The mean radius and inner probability of the relative motion of two trapped electrons, for l = 2

One particle moves in the 3D continuum with H = −½∇² + V, where V = 1/r + r²/2. Its lowest state with angular momentum l = 2 is ψ, with energy E₀. Enclose the mean radius ⟨r⟩ and the inner probability P that r < 3, using trial functions that are r² exp(−κr) times a polynomial of n terms. Bounds are rounded outwards. Widths are taken from the printed bounds; other table entries, intermediate steps and diagnostics use unrounded values.

The bound τ is rounded up, except where it multiplies another number. The table's energies E are rounded up too.

Dropping the repulsion leaves an oscillator, so the second l = 2 level is at least β = 11/2.

Take the radial trial function φ = (1 − 5r)g, with g = r² exp(−5r/2). Averages over the density g²r² are [rᵏ] = (k + 6)!/(720×5ᵏ). Hφ = hg, with h = 47/(2r) − 465/8 + 125r/8 + r²/2 − 5r³/2. The squared norm is 1 − 14 + 56 = 43, while [(1 − 5r)h] = 235/12 − 1405/8 + 1715/4 − 4347/25 − 504/25 + 504/5 = 107681/600 ≈ 179.468 and [h²] = 18444449/24000 ≈ 768.519. So E ≈ 4.1737, which before rounding leaves the variance σ² ≈ 0.45291. By Temple and Eckart, φ's angle to ψ has tan θ ≤ τ = σ/(β − E) = 0.67298/1.3263 ≈ 0.508.

A small angle alone does not bound an unbounded A. But expanding ⟨ψ|A|φ⟩ about either state shows that their means differ by at most τ(Δ + Δ_ψ), where Δ and Δ_ψ are the standard deviations of A in φ and ψ. For A = r, φ has ⟨A⟩ = 399/215 ≈ 1.856 and ⟨A²⟩ = 4088/1075, so Δ = 0.5990. The gap limits ψ's spread: Aψ's excited part has the energy ½⟨A′²⟩, so Δ_ψ² ≤ ⟨A′²⟩/(2(β − E)) ≤ 0.6140². So ⟨A⟩ ≤ 1.856 + 0.5074×(0.5990 + 0.6140) ≈ 2.472. From below, A ≥ 0 is enough (Weinhold): ⟨A⟩ ≥ ⟨ψ|A|φ⟩²/1.856 ≥ (1.856 − 0.5074×0.5990)²/(1.856(1 + τ²)) ≈ 1.032.

In φ, P = 1 − (48449579/344) exp(−15) ≈ 0.9569 = sin²(1.362). A projector's angle changes by at most θ ≤ 0.4696, so P lies in [0.60, 1.00].

Each row takes the round κ with the least τ, in a range set by a numerical estimate of ⟨r⟩, with round coefficients up to n = 2 and Ritz vectors beyond, all evaluated in exact rationals. The times leave out the search:
n | κ | ms | E | σ | τ | ⟨r⟩ in φ | in ψ | P in φ | in ψ
1 | 7/4 | 0.4 | 4.40030 | 1.29 | 1.18 | 2.000 | [0.26, 3.68] | 0.8984 | [0.13, 1.00]
2 | 5/2 | 0.9 | 4.17369 | 0.673 | 0.508 | 1.856 | [1.03, 2.48] | 0.9569 | [0.60, 1.00]
3 | 3 | 1 | 4.11814 | 0.405 | 0.293 | 1.913 | [1.47, 2.26] | 0.9607 | [0.78, 1.00]
4 | 7/2 | 2 | 4.10008 | 0.261 | 0.187 | 1.898 | [1.64, 2.11] | 0.9698 | [0.87, 1.00]
6 | 7/2 | 3 | 4.08783 | 0.0812 | 0.0575 | 1.886 | [1.82, 1.95] | 0.9811 | [0.962, 0.994]
8 | 13/3 | 4 | 4.08729 | 0.0242 | 0.0172 | 1.885 | [1.867, 1.905] | 0.9820 | [0.9772, 0.9864]
12 | 13/3 | 6 | 4.08723 | 0.00162 | 0.00115 | 1.8852 | [1.8840, 1.8865] | 0.98233 | [0.98202, 0.98264]

The last intervals are 0.13% and 0.063% of their middles wide. Finite differences (uncertified) give ⟨r⟩ = 1.885 and P = 0.9823, and the rest of the spectrum from 6.05, so β keeps 72% of the gap. The worked φ's true tan θ is 0.15, against 0.51. For ⟨r⟩, the true Δ_ψ is 0.496, against the last row's bound of 0.595.